Classical Heisenberg spins on the compressed body-centred tetragonal lattice, with J₁, J₂, J₃, J₄ and J₆′

The infinite compressed body-centred tetragonal lattice consists of the integer points (x, y, z) with all three coordinates even or all odd, with metric R² = 2x² + 2y² + z². Each site has a classical unit vector S in three dimensions, and H = Σ J Sᵢ·Sⱼ, counting each pair once, with couplings labelled by symmetry class.

class | R² | example | pairs per site
1 | 4 | (0,0,0) to (0,0,2) | 1
2 | 5 | (0,0,0) to (1,1,1) | 4
3 | 8 | (0,0,0) to (2,0,0) | 2
4 | 12 | (0,0,0) to (2,0,2) | 4
6′ | 16 | (0,0,0) to (0,0,4), Δz = ±4 | 1

Bound the ground-state energy per site, E₀, for (J₁, J₂, J₃, J₄, J₆′) = (−4, 2, −1, 1, 1), (3, 1, −1, −1, −1), (−20, 9, 19, 13, 2) and (20, −4, 3, −5, 9).

Decimal bounds are rounded outwards (lower ones down, upper ones up). The field that saturates the spins is rounded up, and gaps come from the printed bounds.

The Luttinger–Tisza method relaxes |S| = 1 on every site to ⟨|S|²⟩ = 1 on average. The energy is then a quadratic form in Fourier modes, so E₀ ≥ min λ(k), where λ is Λ = ½ Σ J e^(ik·r), summed over the separations r. Here k·r = ux + vy + wz.
Λ = J₁ cos 2w + 4J₂ cos u cos v cos w + J₃(cos 2u + cos 2v) + 2J₄(cos 2u cos 2w + cos 2v cos 2w) + J₆′ cos 4w

Symmetric points of the zone give:
k₁ = (0°, 0°, 0°): J₁ + 4J₂ + 2J₃ + 4J₄ + J₆′
k₂ = (180°, 0°, 0°): J₁ − 4J₂ + 2J₃ + 4J₄ + J₆′
k₃ = (90°, 90°, 0°): J₁ − 2J₃ − 4J₄ + J₆′
k₄ = (90°, 0°, 90°): J₆′ − J₁
k₅ = (90°, 90°, 90°): 4J₄ + J₆′ − J₁ − 2J₃

For (−4, 2, −1, 1, 1), in terms of each class's mean C = ⟨Sᵢ·Sⱼ⟩, the energy per site is E = −4C₁ + 8C₂ − 2C₃ + 4C₄ + C₆′ ≥ −19. A squared sum of the spins a, b, c, … of a cluster is never negative, and averaging it over the cluster's symmetry images constrains these means. Brackets give the classes of its pairs. Elaborate squares can do better than simple ones, but are listed only where they match the best bound from λ.
On the straight row a (0,0,−2), b (0,0,0), c (0,0,2) [ab, bc in class 1; ac in 6′], L₁ = ⟨|a − b + c|²⟩ = 3 − 4C₁ + 2C₆′ ≥ 0.
On the rectangle a (0,0,0), b (2,0,0), c (0,0,2), d (2,0,2) [ac, bd in 1; ab, cd in 3; ad, bc in 4], ⟨|b + c − a − d|²⟩ = 4 − 4C₁ − 4C₃ + 4C₄, so L₂ = 1 − C₁ − C₃ + C₄ ≥ 0.
On the rhombus a (1,−1,−1), b (0,0,0), c (2,0,0), d (1,1,1) [ab, ac, bd, cd in 2; bc in 3; ad in 4], ⟨|a + b + c + d|²⟩ = 4 + 8C₂ + 2C₃ + 2C₄, so L₃ = 2 + 4C₂ + C₃ + C₄ ≥ 0. So E + 19/2 = (1/2)L₁ + 2L₂ + 2L₃ + 2(1 − C₃) ≥ 0.
In floating point, λ = 7, −9, −5, 5, 11 at the symmetric points. A numerical search suggests the line k = (180°, 0, q). Along it, with t = cos q, λ = 8t⁴ − 8t² − 8t − 1, which is least at t = 0.8846. The least found is −9.4383, at k = (180°, 0°, 27.8°). A grid of N steps along each reciprocal period misses at most B(2π/N)²/8, where B sums bounds on Λ's second derivatives in those phases. With B = 39, the grids N = 8, 64, 8192 (refined only where needed, in interval arithmetic) have the least λ = −9, −9.4381, −9.43827, and so prove E₀ ≥ −12.1, −9.486, −9.4383.
Coplanar spins at azimuth k·r on the site at r, with k = (180°, 0°, 27.8°), all at polar angle 90° (as whenever none is given), have C = (0.56497, −0.88458, 1, 0.56497, −0.36162) and E ≤ −9.4382. So −9.4383 ≤ E₀ ≤ −9.4382. Relative to the size of the upper bound, the gaps were 101% (bonds), 0.65% (squares) and 0.0011% (Luttinger–Tisza, all from the grid and rounding). The lower bound used only ⟨|S|²⟩ = 1, so it holds for every mode. The uniform mode has eigenvalue 7, so at magnetization M, E ≥ −9.4383 + 16.4383M², and a field h ≥ 32.88, which adds −hM, saturates the spins.

For (3, 1, −1, −1, −1), E = 3C₁ + 4C₂ − 2C₃ − 4C₄ − C₆′ ≥ −14.
On (0,0,0), (2,0,0), (1,1,1) [ac, bc in 2; ab in 3], ⟨|a + b + 2c|²⟩ = 6 + 8C₂ + 2C₃, so L₄ = 3 + 4C₂ + C₃ ≥ 0.
On the sites of L₂, ⟨|b + d − a − c|²⟩ = 4 + 4C₁ − 4C₃ − 4C₄, so L₅ = 1 + C₁ − C₃ − C₄ ≥ 0. So E + 8 = L₄ + 3L₅ + (1 − C₄) + (1 − C₆′) ≥ 0.
Here λ = 0, −8, 8, −4, −6 at the symmetric points. The least found is −8, at k₂.
Collinear spins with k = (180°, 0°, 0°) have C = (1, −1, 1, 1, 1) and E = −8. So E₀ = −8. The gaps were 75% (bonds) and 0 (squares).

For (−20, 9, 19, 13, 2), E = −20C₁ + 36C₂ + 38C₃ + 52C₄ + 2C₆′ ≥ −148.
On (0,0,−2), (2,0,0), (0,0,2) [ab, bc in 4; ac in 6′], ⟨|a + 2b + c|²⟩ = 6 + 8C₄ + 2C₆′, so L₆ = 3 + 4C₄ + C₆′ ≥ 0. So E + 108 = 9L₃ + 2L₆ + 20(1 − C₁) + 29(1 + C₃) + 35(1 + C₄) ≥ 0.
Here λ = 108, 36, −108, 22, 36 at the symmetric points. The least found is −108, at k₃.
Collinear spins with k = (90°, 90°, 0°) have C = (1, 0, −1, −1, 1) and E = −108. So E₀ = −108. The gaps were 37% (bonds) and 0 (squares).

For (20, −4, 3, −5, 9), E = 20C₁ − 16C₂ + 6C₃ − 20C₄ + 9C₆′ ≥ −71.
On the sites of L₆, ⟨|2b − a − c|²⟩ = 6 − 8C₄ + 2C₆′, so L₇ = 3 − 4C₄ + C₆′ ≥ 0.
On the sites of L₁, ⟨|a + 2b + c|²⟩ = 6 + 8C₁ + 2C₆′, so L₈ = 3 + 4C₁ + C₆′ ≥ 0.
On the tetrahedron a (0,0,0), b (2,0,0), c (1,−1,1), d (1,1,1) [ac, ad, bc, bd in 2; ab, cd in 3], ⟨|c + d − a − b|²⟩ = 4 − 8C₂ + 4C₃, so L₉ = 1 − 2C₂ + C₃ ≥ 0. So E + 37 = 2L₅ + (9/2)L₇ + (9/2)L₈ + 8L₉ ≥ 0.
Here λ = −1, 31, 43, −11, −37 at the symmetric points. The least found is −37, at k₅.
Coplanar spins with k = (90°, 90°, 90°) have C = (−1, 0, −1, 1, 1) and E = −37. So E₀ = −37. The gaps were 92% (bonds) and 0 (squares).